Partition function of an Ising spin glass on a small-world ring

Spins σ = ±1 on sites a to n have H = −ΣJσσ′ over 21 bonds.
J = 1: am, bc, fk, ij, jm, kl
J = −1: an, cd, cj, de, ef, gh, jk, mn
J = 3: bd, el, fg, gm
J = −3: ab, hi, lm
Bound ln Z at kT = 4.

Bounds are rounded outwards (lower ones down, upper ones up), and the gaps between them come from the printed numbers.

As a trial state, keep only the tree ab, an, bd, cj, el, fg, gm, hi, ij, jk, jm, lm, mn. Correlations multiply along it, with t₁ = tanh(1/4) = 0.2449 and t₃ = tanh(3/4) = 0.6351, so the other bonds' J⟨σσ⟩ are: am via n, t₁²; bc via anmj, t₁⁴t₃; cd via jmnab, −t₁⁴t₃²; de via banml, −t₁²t₃⁴; ef via lmg, t₃⁴; fk via gmj, −t₁²t₃²; gh via mji, t₁²t₃²; kl via jm, t₁²t₃. Gibbs–Bogoliubov adds (t₁² + t₁²t₃ + t₃⁴ + t₁⁴t₃ − t₁⁴t₃² − t₁²t₃⁴)/T to 14 ln 2 + 7 ln cosh(3/4) + 6 ln cosh(1/4), so ln Z ≥ 11.760. Retuning the tree's correlations gives 11.770, with an moving most, to −0.30.

If a random tree contains each bond with probability ρ, then H is the mean of tree models with couplings J/ρ, and convexity bounds ln Z from above. With the two trees
ab, bc, cj, de, el, fg, gm, hi, ij, jk, kl, lm, mn
ab, am, an, bd, cd, ef, el, fg, fk, gh, hi, jm, lm
equally likely, ln Z ≤ 14 ln 2 + 5 ln cosh(3/4) + 7 ln cosh(1/2) + ln cosh(3/2) ≤ 12.692. Weighting all spanning trees by Π|J| makes ρ = |J| times the effective resistance: it runs from about 0.43 on jm to about 0.89 on hi. The unrounded values give 12.714.

Any n sites can hold Σρ ≤ n − 1, and within that limit the best ρ evens out |J|/ρ. Taking the densest part each time, and then contracting it, gives the bonds among e, f, g, l, m, with Σ|J| = 13 for four tree bonds; then ab, bd, with Σ|J| = 6 for two tree bonds; then hi, with Σ|J| = 3 for one tree bond; then am, bc, cd, cj, de, fk, jk, jm, kl, with Σ|J| = 9 for four tree bonds; then an, gh, ij, mn, with Σ|J| = 4 for two tree bonds. So ln Z ≤ 14 ln 2 + 4 ln cosh(13/16) + 3 ln cosh(3/4) + 4 ln cosh(9/16) + 2 ln cosh(1/2) ≤ 12.518, whatever the signs.

Splitting Z by the relative signs of some spins merges them into one, which feels the sum of their fields. Each line bounds one branch's ln Z with its own best ρ, after any constant ΣJσσ′/T among the merged spins.
b = d: field −3a − e; 3/4 + 13 ln 2 + 4 ln cosh(13/16) + 2 ln cosh(3/4) + 5 ln cosh(1/2) + ln cosh(1/4) ≤ 12.1054
b = −d: field −3a + 2c + e; −3/4 + 13 ln 2 + 4 ln cosh(13/16) + 2 ln cosh(3/4) + 4 ln cosh(9/16) + 2 ln cosh(1/2) ≤ 10.8161
b = d = a: field −e + m − n; 12 ln 2 + 4 ln cosh(13/16) + ln cosh(3/4) + 5 ln cosh(1/2) + ln cosh(1/4) ≤ 10.404
b = d = −a: field −e − m + n; 3/2 + 12 ln 2 + 4 ln cosh(13/16) + ln cosh(3/4) + 5 ln cosh(1/2) + ln cosh(1/4) ≤ 11.904
b = −d = a: field 2c + e + m − n; −3/2 + 12 ln 2 + 4 ln cosh(13/16) + ln cosh(3/4) + 4 ln cosh(9/16) + 2 ln cosh(1/2) ≤ 9.115
b = −d = −a: field 2c + e − m + n; 12 ln 2 + 4 ln cosh(13/16) + ln cosh(3/4) + 4 ln cosh(9/16) + 2 ln cosh(1/2) ≤ 10.615
The table sums Z over these branches and those of further splits, giving each its own retuned tree for the lower bound. The spins are picked greedily for the upper bound, in an untimed search. Gaps are relative to ln Z − 14 ln 2, which by enumeration is 2.229.
spins merged | ln Z ≥ | ln Z ≤ | gap | time
bd | 11.791 | 12.349 | 25% | 0.09 s
bda | 11.796 | 12.349 | 25% | 0.2 s
bdal | 11.824 | 12.263 | 20% | 0.4 s
bdalj | 11.860 | 12.202 | 15% | 0.6 s
bdaljn | 11.875 | 12.149 | 12% | 1 s
bdaljnc | 11.875 | 12.149 | 12% | 2 s
bdaljnce | 11.881 | 12.160 | 13% | 4 s

Of two rings of 3 bonds, bcd is frustrated; of two rings of 4 bonds, efkl is frustrated. Enumeration gives the levels −29 (×2), −27 (×10), −25 (×22), −23 (×46), … and ln Z = 11.933. Bethe's choice ρ = 1 gives 11.945. At other temperatures, without branching, ln Z is bounded as follows.
T | tree ≥ | exact | reweighted ≤
16 | 9.83 | 9.85 | 9.90
8 | 10.23 | 10.29 | 10.45
2 | 16.97 | 17.19 | 19.15
1 | 30.26 | 30.36 | 35.79